Bose–Hubbard model on the triangular bilayer at fixed chemical potential: moment bootstrap

Each site of the infinite triangular bilayer (one layer directly above the other) holds any number of bosons, n = b†b. A site has 6 in-plane bonds and 1 interlayer bond.
H = −Σ_in-plane (b_i†b_j + h.c.) − Σ_interlayer (b_i†b_j + h.c.) + 3 Σ n_i(n_i − 1) − (3/2) Σ n_i.
Bound e, the lowest energy per site over all particle numbers.

Bounds and proved ranges are rounded outwards (lower ends down, upper ends up). Gaps come from the rounded bounds.

For a first lower bound, dropping (b_i − b_j)†(b_i − b_j) ≥ 0 from every bond leaves 3n(n − 1) − (17/2)n on each site. For n = 0, 1, 2, … this convex function starts 0, −17/2, −11, −15/2, 2, so e ≥ −11.

Trial states give the upper bounds −7.421 from a mean-field product with ⟨n⟩ = 1.66 and |⟨b⟩| = 1.24; −7.449 from a product of clusters of 4 sites.

The bootstrap works with the moments of a large periodic lattice's ground state, which stays a ground state when averaged over the space group, complex conjugation and the global phase. Let 1 be a neighbour of site 0 across an in-plane bond and 2 be a neighbour across an interlayer bond, and average over the choices. Then
e = −(3/2)⟨n⟩ + 3⟨b†²b²⟩ − 6⟨b₀†b₁⟩ − ⟨b₀†b₂⟩.
Minimizing this under constraints that the ground state obeys gives a lower bound. For any operators O, the matrix ⟨O†O′⟩ is positive (positivity), and ⟨[H, O]⟩ = 0 (stationarity). As no O can lower the energy, the matrix G(O, O′) = ½⟨O†[H, O′] + O′†[H, O]⟩ is positive too (stability). For example,
G(b, b) = (3/2)⟨n⟩ − 6⟨b†²b²⟩ + 6⟨b₀†b₁⟩ + ⟨b₀†b₂⟩
G(b†, b†) = −3/2 + (21/2)⟨n⟩ + 6⟨b†²b²⟩ − 6⟨b₀†b₁⟩ − ⟨b₀†b₂⟩
G(n, n) = 6⟨b₀†b₁⟩ + ⟨b₀†b₂⟩
G(b², b²) = −3⟨b†²b²⟩ − 12⟨b†³b³⟩ + 12⟨b₀†²b₀b₁⟩ + 2⟨b₀†²b₀b₂⟩
G(b†b², b†b²) = −(9/2)⟨b†²b²⟩ − (33/2)⟨b†³b³⟩ − 6⟨b†⁴b⁴⟩ + 12⟨b₀†²b₀b₁⟩ + 2⟨b₀†²b₀b₂⟩ + 6⟨b₀†³b₀²b₁⟩ + ⟨b₀†³b₀²b₂⟩
G(b†², b†²) = 6 + 84⟨n⟩ + 75⟨b†²b²⟩ + 12⟨b†³b³⟩ − 24⟨b₀†b₁⟩ − 4⟨b₀†b₂⟩ − 12⟨b₀†²b₀b₁⟩ − 2⟨b₀†²b₀b₂⟩
G(b, b†b²) = −(9/2)⟨b†²b²⟩ − 6⟨b†³b³⟩ + 6⟨b₀†²b₀b₁⟩ + ⟨b₀†²b₀b₂⟩

The first rung is positivity for the operators 1, b₀², b₀³, and b, b† and n on site 0 and its 7 neighbours. Later rungs add stationarity and stability, which grow with the moments in use, and these groups of operators with their adjoints (not counting any that the first rung has):
hops (14 operators): b_i†b_j, n_j on bonds at site 0
far (36 operators): b within two steps
cubics (72 operators): b_i, n_i b_i, n_i b_j, b_i†b_j² on the hops' bonds
pairs (29 operators): b_i², b_i b_j there
quartics (43 operators): b_i†²b_i², b_i†²b_i b_j, n_i n_j there
integers: ⟨O†(n₀ − m)(n₀ − m − 1)O′⟩ is positive, for m = 0…3 and O of degree 2 or less
Each dual certificate is checked in interval arithmetic. Its residual is controlled by a priori bounds ⟨b†ᵏbᵏ⟩ ≤ 2.5, 3.5, 5.3, 9.3, … for k = 1, 2, …, which follow from G(bᵏ, bᵏ) ≥ 0.

Each row keeps the earlier constraints. Where there was a choice, the first column shows the gap that each candidate would leave, and the best was taken. Gaps to −7.449 are relative to the size of the best trial state's hopping energy, which is 10.7.
gap if added | added | moments | largest matrix | e ≥ | gap | seconds (other candidates excluded)
– | first rung | 13 | 9 | −11.021 | 33% | 0.03
– | stationarity and stability | 22 | 9 | −11.021 | 33% | 0.03
hops 5.7%, far 33%, cubics 8.1%, pairs 33%, quartics 25%, integers 33% | hops | 125 | 23 | −8.057 | 5.7% | 0.1
far 5.7%, cubics 3.5%, pairs 4.2%, quartics 3.2%, integers 5.7% | quartics | 314 | 66 | −7.790 | 3.2% | 0.5
far 3.2%, cubics 2.8%, pairs 3.2%, integers 3.1% | cubics | 842 | 66 | −7.751 | 2.8% | 3
far 2.0%, pairs 2.8%, integers 2.8% | far | 1121 | 66 | −7.663 | 2.0% | 8
pairs 2.0%, integers 2.0% | pairs | 1121 | 66 | −7.662 | 2.0% | 8
– | integers | 1121 | 66 | −7.662 | 2.0% | 10
The last rung has 97 stationarity equations. Its gap is 4.3% without stability, 3.5%* without quartics, 3.1% without cubics, 3.0% without hops, 2.8% without far and still 2.0% without any one of stationarity, pairs or integers. An asterisk means that the solver stalled short of the optimum, and the entry is the best that was certified with those constraints or some of them.

Some optimal moments of the first and last rungs follow. They are uncertified, and quantities at an optimum use their unrounded values. Extremizing a moment on the last rung, with the energy held below the best trial state's, proves a range for it. A dash marks a first-rung moment that isn't in e, or a range that wasn't calculated.
moment | first rung | last rung | proved range
⟨n⟩ | 1.92 | 1.68 | 1.60 to 1.74
⟨b†²b²⟩ | 1.76 | 1.93 | 1.76 to 2.08
⟨b₀†b₁⟩ | 1.92 | 1.56 | 1.47 to 1.61
⟨b₀†b₂⟩ | 1.917 | 1.560 | –
⟨n₀n₁⟩ | – | 2.730 | –
⟨b†³b³⟩ | – | 1.478 | –
At the last optimum, G(b, b†b²)² ≤ G(b, b) G(b†b², b†b²) reads 2.39² ≤ 1.87 × 6.83. The density is strictly between 1 and 2, which excludes a Mott insulator of integer filling. In all, −7.662 ≤ e ≤ −7.449. Fitted to the last rung's moments, the operator A ≈ b₀ + 0.38n₀b₀ − 0.23 Σ_in-plane b_j − 0.031 Σ_interlayer b_j + 0.014n₀ Σ_in-plane b_j + 0.0003n₀ Σ_interlayer b_j − 0.041 Σ_in-plane n_j b_j + 0.06 Σ_interlayer n_j b_j has ⟨A†A⟩ = 0.0014 before rounding, against 1.7 for its first term alone, so its square is a nearly tight constraint.

With stationarity, stability, hops, quartics and cubics added, at other chemical potentials:
coefficient of Σ n | e ≥ | trial state's e | ⟨n⟩
3/2 | −3.49 | −3.25 | 1.00 to 1.23
0 | −5.42 | −5.15 | 1.27 to 1.50
−3 | −10.48 | −10.15 | 1.81 to 2.02
−9/2 | −13.60 | −13.24 | 2.07 to 2.28